Cluster expansion of a lattice gas on the pyrochlore lattice: how to share the energy among clusters

The infinite pyrochlore lattice has sites (0,0,0), (1,1,0), (1,0,1), (0,1,1), repeated with periods (2,2,0), (2,0,2) and (0,2,2), with metric R² = x² + y² + z². Each site has an occupation n = 0 or 1, and H = Σ V nᵢnⱼ + Σ W nᵢnⱼnₖ + Σ Y nᵢnⱼnₖnₗ − Σ μ nᵢ, counting each pair once, with couplings labelled by symmetry class. W acts on every image of the equilateral triangle (0,0,0), (1,1,0), (1,0,1) (2 per site). Y acts on every image of the regular tetrahedron (0,0,0), (1,1,0), (1,0,1), (0,1,1) (1/2 per site).

class | R² | example | pairs per site
1 | 2 | (0,0,0) to (1,1,0) | 3
2 | 6 | (0,0,0) to (2,−1,1) | 6
3′ | 8 | (0,0,0) to (2,2,0), a site at its midpoint | 3

Bound the ground-state energy per site, E₀, for (V₁, V₂, V₃′, W, Y, μ) = (3, 2, 1, −1, 1, 25), (4, 1, 2, −1, −2, 24) and (5, 1, 5, 1, 2, 27).

With spatial averages θ = ⟨n⟩, P = ⟨nᵢnⱼ⟩, T = ⟨nᵢnⱼnₖ⟩ and U = ⟨nᵢnⱼnₖnₗ⟩, the energy per site is E = 3V₁P₁ + 6V₂P₂ + 3V₃′P₃′ + 2WT + (1/2)YU − μθ. If a cluster's energy ε averages to E over its symmetry images, then E₀ ≥ min ε. Equal shares divide each coefficient by the number of such terms in the cluster. Optimized shares, from a linear program, move weight between terms that are congruent under the lattice's symmetries. Consistent marginals also allow differences of congruent products that are not in H, which average to zero too. Every bound is checked exactly on all states. The clusters need not be nested, and a site's letter also stands for its value.

sites | cluster | terms in θ, P₁, P₂, P₃′, T, U | states up to symmetry
7 | a (2,1,−1), b (1,2,−1), c (0,0,0), d (1,1,0), e (2,2,0), f (1,0,1), g (0,1,1) | 7, 12, 6, 3, 8, 2 | 26
8 | a (2,1,−1), b (0,0,0), c (1,1,0), d (2,2,0), e (2,−1,1), f (1,0,1), g (0,1,1), k (2,0,2) | 8, 12, 8, 4, 6, 1 | 84
10 | a (2,1,−1), b (1,2,−1), c (0,0,0), d (1,1,0), e (2,2,0), f (2,−1,1), g (1,0,1), k (0,1,1), l (1,−1,2), m (2,0,2) | 10, 18, 12, 6, 12, 3 | 312
13 | a (0,−2,−2), b (−2,0,−2), c (0,−1,−1), d (−1,0,−1), e (−2,−2,0), f (−1,−1,0), g (0,0,0), k (1,1,0), l (2,2,0), m (1,0,1), o (0,1,1), p (2,0,2), r (0,2,2) | 13, 18, 18, 9, 8, 2 | 860

The 7-site cluster can be checked by hand. The table below lists its states up to symmetry, with their sums of the terms in θ, P₁, P₂, P₃′, T, U, and their energies.
For (3, 2, 1, −1, 1, 25), equal shares for (θ, P₁, P₂, P₃′, T, U) are (−25/7, 3/4, 2, 1, −1/4, 1/4), which gives ε₁ ≥ −295/28. Adding −(173/224)(a + b + c + e + f + g) + (519/112)d + (17/16)(ab + ae + be + cf + cg + fg) − (17/16)(ad + bd + cd + de + df + dg) + (1/8)(abd + ade + bde + cdf + cdg + dfg) − (3/8)(abe + cfg), which averages to 0, gives ε₁′ ≥ −263/32.
For (4, 1, 2, −1, −2, 24), equal shares are (−24/7, 1, 1, 2, −1/4, −1/2), which gives ε₂ ≥ −129/14. Adding −(157/336)(a + b + c + e + f + g) + (157/56)d + (7/8)(ab + ae + be + cf + cg + fg) − (7/8)(ad + bd + cd + de + df + dg) + (1/2)(abd + ade + bde + cdf + cdg + dfg) − (3/2)(abe + cfg), which averages to 0, gives ε₂′ ≥ −125/16.
For (5, 1, 5, 1, 2, 27), equal shares are (−27/7, 5/4, 1, 5, 1/4, 1/2), which gives ε₃ ≥ −233/28. Adding (8/35)(a + b + c + e + f + g) − (48/35)d − (9/20)(ab + ae + be + cf + cg + fg) + (9/20)(ad + bd + cd + de + df + dg) − (1/20)(abd + ade + bde + cdf + cdg + dfg) + (3/20)(abe + cfg), which averages to 0, gives ε₃′ ≥ −283/35.

abcdefg | sums of its terms | 28ε₁ | 32ε₁′ | 28ε₂ | 48ε₂′ | 28ε₃ | 70ε₃′
0000000 | 0, 0, 0, 0, 0, 0 | 0 | 0 | 0 | 0 | 0 | 0
0000001 | 1, 0, 0, 0, 0, 0 | −100 | −139 | −96 | −187 | −108 | −254
0000011 | 2, 1, 0, 0, 0, 0 | −179 | −220 | −164 | −284 | −181 | −452
0000101 | 2, 0, 1, 0, 0, 0 | −144 | −214 | −164 | −326 | −188 | −438
0000111 | 3, 1, 2, 0, 0, 0 | −167 | −231 | −204 | −375 | −233 | −566
0001000 | 1, 0, 0, 0, 0, 0 | −100 | 34 | −96 | −30 | −108 | −366
0001001 | 2, 1, 0, 0, 0, 0 | −179 | −115 | −164 | −211 | −181 | −501
0001011 | 3, 3, 0, 0, 1, 0 | −244 | −210 | −211 | −290 | −212 | −566
0001101 | 3, 2, 1, 0, 0, 0 | −202 | −200 | −204 | −344 | −226 | −566
0001111 | 4, 4, 2, 0, 1, 0 | −211 | −231 | −223 | −375 | −229 | −561
0010011 | 3, 3, 0, 0, 1, 0 | −244 | −263 | −211 | −375 | −212 | −566
0010100 | 2, 0, 0, 1, 0, 0 | −172 | −246 | −136 | −278 | −76 | −158
0010101 | 3, 1, 1, 1, 0, 0 | −195 | −263 | −176 | −327 | −121 | −286
0010111 | 4, 3, 2, 1, 1, 0 | −204 | −242 | −195 | −370 | −124 | −330
0011011 | 4, 6, 0, 0, 4, 1 | −295 | −263 | −258 | −375 | −180 | −498
0011100 | 3, 2, 0, 1, 0, 0 | −230 | −232 | −176 | −296 | −114 | −286
0011101 | 4, 4, 1, 1, 1, 0 | −239 | −263 | −195 | −327 | −117 | −281
0011111 | 5, 7, 2, 1, 4, 1 | −234 | −252 | −214 | −364 | −57 | −143
0100111 | 4, 2, 3, 1, 0, 0 | −162 | −216 | −188 | −328 | −138 | −344
0101111 | 5, 6, 3, 1, 2, 0 | −192 | −230 | −186 | −310 | −92 | −206
0110110 | 4, 2, 2, 2, 0, 0 | −190 | −248 | −160 | −280 | −26 | −64
0110111 | 5, 4, 4, 2, 1, 0 | −143 | −163 | −151 | −275 | −1 | −38
0111110 | 5, 6, 2, 2, 2, 0 | −220 | −262 | −158 | −262 | 20 | 74
0111111 | 6, 9, 4, 2, 5, 1 | −159 | −187 | −149 | −251 | 108 | 282
1110111 | 6, 6, 6, 3, 2, 0 | −68 | −46 | −86 | −174 | 164 | 338
1111111 | 7, 12, 6, 3, 8, 2 | −70 | −80 | −84 | −144 | 336 | 840

For (3, 2, 1, −1, 1, 25), take particles only at (0,2,−2), (1,3,−2), (0,0,0), (1,1,0), (−2,2,0), (3,3,0), (1,0,1), (0,1,1), (3,2,1), (−2,3,1), (−2,0,2), (3,1,2), (−1,0,3), (2,1,3), (1,2,3), (0,3,3), with periods (0,4,0), (4,0,4), (4,0,−4) (32-site cell, space group P-4m2). Its moments (θ, P₁, P₂, P₃′, T, U) are (1/2, 1/4, 1/6, 1/6, 1/8, 1/16), so E₀ ≤ −255/32. The table gives a lowest state of each cluster under equal shares, and its lower bounds. Gaps, in brackets, are relative to the ordering energy (a uniformly random configuration’s energy minus this one’s), −215/32 + 255/32 = 5/4. An entry “same” repeats the bound to its left.

sites | lowest state | equal | optimized | marginals
7 | 0011011 | −295/28 (205%) | −263/32 (20%) | same
8 | 10011001 | −11 (243%) | −67/8 (33%) | −181/22 (21%)
10 | 1100110011 | −37/3 (349%) | −263/32 (20%) | same
13 | 1100100010111 | −907/78 (293%) | −263/32 (20%) | same

So −263/32 ≤ E₀ ≤ −255/32. On 7 sites equal shares pick 0011011, which, averaged over the cluster's symmetries, gives ⟨d⟩ = 1 but ⟨a⟩ = 1/2, although these are congruent.

For (4, 1, 2, −1, −2, 24), take particles only at (0,0,0), (1,1,0), (−2,2,0), (−1,3,0), (1,0,1), (0,1,1), (3,2,1), (2,3,1), (0,−2,2), (−2,0,2), (3,1,2), (1,3,2), (0,−1,3), (−1,0,3), (2,1,3), (1,2,3), with periods (4,4,0), (4,0,4), (0,4,4) (32-site cell, space group F-43m). Its moments are (1/2, 1/4, 1/4, 0, 1/8, 1/16), so E₀ ≤ −125/16. Gaps, in brackets, are relative to the ordering energy, −101/16 + 125/16 = 3/2.

sites | lowest state | equal | optimized | marginals
7 | 0011011 | −129/14 (93%) | −125/16 | same
8 | 10011001 | −10 (146%) | −8 (13%) | −125/16
10 | 1100110011 | −161/15 (195%) | −125/16 | same
13 | 1100110010111 | −153/13 (264%) | −125/16 | same

So E₀ = −125/16. On 8 sites optimized shares still allow 00010011 (1/6), 00010111 (1/3), 01000010 (1/12), 01100110 (1/6), 10011101 (1/6) and 10111101 (1/12), which give ⟨adf⟩ = 1/6 but ⟨abf⟩ = 1/12.

For (5, 1, 5, 1, 2, 27), take the structure found for (4, 1, 2, −1, −2, 24). Its moments are (1/2, 1/4, 1/4, 0, 1/8, 1/16), so E₀ ≤ −127/16. Gaps, in brackets, are relative to the ordering energy, −67/16 + 127/16 = 15/4.

sites | lowest state | equal | optimized | marginals
7 | 0000111 | −233/28 (10%) | −283/35 (4.0%) | same
8 | 10011001 | −11 (82%) | −57/7 (5.5%) | −283/35 (4.0%)
10 | 1100110011 | −163/15 (78%) | −283/35 (4.0%) | same
13 | 1100110010111 | −518/39 (143%) | −283/35 (4.0%) | same

So −283/35 ≤ E₀ ≤ −127/16.

The linear programs for the two largest clusters took 0.1 s on 10 sites and 0.3 s on 13 sites.